Diffusion coefficient of an exclusion process whose hops depend on four neighbours

Each site of an infinite chain is empty (0) or holds a particle (1). Strings of adjacent sites change at these rates:
001000 ⇌ 000100: 2 both ways
001001 ⇌ 000101: 2 both ways
001010 ⇌ 000110: 3 both ways
001011 ⇌ 000111: 1 both ways
011000 ⇌ 010100: 3 both ways
011001 ⇌ 010101: 3 both ways
011011 ⇌ 010111: 3 both ways
101000 ⇌ 100100: 2 both ways
101001 ⇌ 100101: 2 both ways
101010 ⇌ 100110: 3 both ways
101011 ⇌ 100111: 1 both ways
111000 ⇌ 110100: 1 both ways
111001 ⇌ 110101: 1 both ways
111010 ⇌ 110110: 3 both ways
111011 ⇌ 110111: 1 both ways
In equilibrium the sites are independent, and 0, 1 have probabilities 1/4, 3/4. Particles are conserved, so there is no gap: if nothing else is conserved, hydrodynamics predicts that a wave of small wave number k relaxes at the rate Dk². Bound the Green–Kubo coefficient D.

Bounds are rounded outwards (lower ones down, upper ones up). Percentages come from the printed bounds, and the one after “at least” is rounded down.

The density is 3/4, and the particle number's variance per site is χ = 3/16. By the Varadhan–Spohn formula, Dχ is the infimum of ΣPc(d + δG)². The sum is over the forward moves, of probability P, rate c and particle displacement d, and δG is the change in any weighted count G of local patterns. G = 0 gives Dχ ≤ (3/4096)(2) + (9/4096)(2) + (9/4096)(3) + (27/4096) + (9/4096)(3) + (27/4096)(3) + (81/4096)(3) + (9/4096)(2) + (27/4096)(2) + (27/4096)(3) + (81/4096) + (27/4096) + (81/4096) + (81/4096)(3) + (243/4096) = 1257/4096, so D ≤ 419/256.

Upper bounds. Let N count a pattern, with * for any site. Scaling one count optimally removes b²/A, where b = ΣPc·d·δG and A = ΣPc·δG². For G = N(1*111) − N(111*1), the flux Pc, in units of 1/1048576, splits by (d, δG) as (1, −1): 29970, (1, 0): 235365, (1, 1): 51840, (1, 2): 4617. The distinct gains from a pattern of up to 5 sites that contains no 0, alone or less its mirror image:
G | b | A | D ≤
N(1*11) | 189/16384 | 0.1038 | 1.630
N(1**11) | 405/65536 | 0.2927 | 1.637
N(1*111) | 243/16384 | 0.1533 | 1.630
N(1*11) − N(11*1) | 189/8192 | 243/2048 | 1.613
N(1**11) − N(11**1) | 405/32768 | 0.09738 | 1.629
N(1*111) − N(111*1) | 243/8192 | 0.09563 | 1.588
Together, N(1*111) − N(111*1) and N(1*11) − N(11*1) have A = [[50139/524288,7857/131072], [7857/131072,243/2048]] and b = (243/8192, 189/8192). The weights −A⁻¹b = (−0.276, −0.0552) remove b·A⁻¹b, and give D ≤ 1.587.

Lower bounds. Take other reversible rates a, of either sign, on the same moves, such that forward minus backward rates in a window equal h(window less its last site) − h(window less its first). Then ΣPa·δG = 0 for every G, and Cauchy–Schwarz gives Dχ ≥ (ΣPad)²/Σ(Pa²/c).
With each rule padded to 6 sites, take a = 3 for 001000→000100, 3 for 001001→000101, 1 for 001010→000110, 2 for 001011→000111, 1 for 011000→010100, 1 for 011001→010101, 1 for 011011→010111, 3 for 101000→100100, 3 for 101001→100101, 1 for 101010→100110, 2 for 101011→100111, 2 for 111000→110100, 2 for 111001→110101, 1 for 111010→110110, 2 for 111011→110111. Then h = 3[**1**] − 2[**11*] + [**111] + 2[*1*1*] − [*1*11] − 2[*11**] + [*111*] − [11*1*] + [111**], where brackets test a pattern. So Dχ ≥ (81/256)²/(1065/2048), and D ≥ 729/710.

Optimizing over all patterns, or all such rates, within a window:
sites | independent choices of a | D ≥ | D ≤ | seconds
2 | – | – | 1.637 | <0.01
3 | – | – | 1.637 | <0.01
4 | – | – | 1.613 | <0.01
5 | – | – | 1.586 | 0.01
6 | 3 | 1.029 | 1.505 | 0.03
7 | – | – | 1.503 | 0.1
8 | 7 | 1.069 | 1.499 | 0.8
10 | 25 | 1.413 | – | 1

So 1.413 ≤ D ≤ 1.499, a width of 5.7% of the upper bound. The uncorrelated estimate G = 0 is too high by at least 9.1%. With the same rates at other densities (a on 8 sites, G on 7):
density | bound from G = 0 | D ≥ | D ≤
1/4 | 2.137 | 2.009 | 2.080
1/2 | 1.938 | 1.483 | 1.798
9/10 | 1.330 | 0.9961 | 1.283
27/28 | 1.134 | 0.9954 | 1.125